A ring of 26 squares around 1/3 of a flux quantum

· · · · · · A ·
· B C D E F G ·
· H ○ I ○ J K ·
· L ○ ○ ○ M N O
P Q R S T U V ·
· W X Y Z · · ·

A flux f = 1/3 threads the hole ○, and the lettered unit squares are field-free, with Neumann walls. Bound the lowest eigenvalue λ₁ of the continuum magnetic Laplacian.

Bounds, including those on the difference between two levels, are rounded outwards (lower ones down, upper ones up). Gaps and that difference come from the printed bounds.

For an upper bound, let ψ have constant modulus, and let its phase change only across the strips from the hole to the outside: C, E, H and L of length 1; DI, JK, RX, SY and TZ of length 2; MNO of length 3. They add like resistors, to Σ1/length = 41/6, so λ₁ ≤ (2π/3)²/(26×41/6) ≤ 0.0247.

From below, split ψ into its means on the squares and a remainder, which costs at least π². That gives 1/λ₁ ≤ 1/a + 1/π², where a is the lowest level of the squares' graph Laplacian, with the phase 2π/3 on QR and WX. Less 0.0137, that matrix has these Gaussian pivots:

square | neighbours | diagonal | pivot
A | G | 0.9863 | 0.986
B | C H | 1.9863 | 1.986
C | B D | 1.9863 | 1.483
D | C E I | 2.9863 | 2.312
E | D F | 1.9863 | 1.554
F | E G J | 2.9863 | 2.343
G | A F K | 2.9863 | 1.546
H | B L | 1.9863 | 1.243
I | D | 0.9863 | 0.358
J | F K M | 2.9863 | 2.368
K | G J N | 2.9863 | 1.592
L | H Q | 1.9863 | 1.094
M | J N U | 2.9863 | 2.363
N | K M O V | 3.9863 | 2.576
O | N | 0.9863 | 0.598
P | Q | 0.9863 | 0.986
Q | L P R W | 3.9863 | 2.046
R | Q S X | 2.9863 | 2.498
S | R T Y | 2.9863 | 2.586
T | S U Z | 2.9863 | 2.600
U | M T V | 2.9863 | 1.967
V | N U | 1.9863 | 0.389
W | Q X | 1.9863 | 1.372
X | R W Y | 2.9863 | 1.399
Y | S X Z | 2.9863 | 1.357
Z | T Y | 1.9863 | 0.0011

All 26 are positive, so a > 0.0137 and λ₁ ≥ 0.0136. On Crouzeix–Raviart triangles of diameter h:

h | edges | Liu's bound | linear Ritz | gap/Ritz | time
1 | 176 | 0.0146 | 0.0178 | 18% | 20 ms
1/2 | 664 | 0.0154 | 0.0168 | 8.3% | 50 ms
1/4 | 2576 | 0.01582 | 0.01632 | 3.1% | 90 ms
1/8 | 10144 | 0.01596 | 0.01617 | 1.3% | 0.4 s

Given Liu's bound on a higher level, Lehmann–Goerisch with quartic elements encloses two.

f | graph bound | given | λ₁ | λ₂ | strips' bound
1/16 | 0.000504 | λ₃ ≥ 0.184 | 0.0005908 to 0.0005910 | 0.1234 to 0.1235 | 3π²/34112 ≤ 0.000868
1/8 | 0.00200 | λ₃ ≥ 0.196 | 0.002355 to 0.002356 | 0.1130 to 0.1131 | 3π²/8528 ≤ 0.00348
1/4 | 0.00792 | λ₃ ≥ 0.225 | 0.009267 to 0.009268 | 0.08805 to 0.08806 | 3π²/2132 ≤ 0.0139
1/3 | 0.0136 | λ₃ ≥ 0.244 | 0.01606 to 0.01607 | 0.07229 to 0.07230 | 4π²/1599 ≤ 0.0247
3/8 | 0.0169 | λ₃ ≥ 0.252 | 0.01988 to 0.01989 | 0.06526 to 0.06527 | 27π²/8528 ≤ 0.0313
7/16 | 0.0216 | λ₃ ≥ 0.26 | 0.02534 to 0.02535 | 0.05666 to 0.05667 | 147π²/34112 ≤ 0.0426
1/2 | 0.0239 | λ₃ ≥ 0.263 | 0.02804 to 0.02805 | 0.05290 to 0.05291 | 3π²/533 ≤ 0.0556

At f = 1/2 they avoid crossing by 0.0248 to 0.0249, and the lower quartic state has these probabilities, in percent and uncertified:

   ·    ·    ·    ·    ·    ·  5.2    ·
   · <0.1  0.2  1.1  2.5  4.2  5.1    ·
   ·  0.4    ○  1.1    ○  5.0  5.4    ·
   ·  1.7    ○    ○    ○  5.6  5.9  6.1
 3.1  3.1  4.0  4.8  5.4  5.8  6.0    ·
   ·  3.8  4.3  4.9  5.3    ·    ·    ·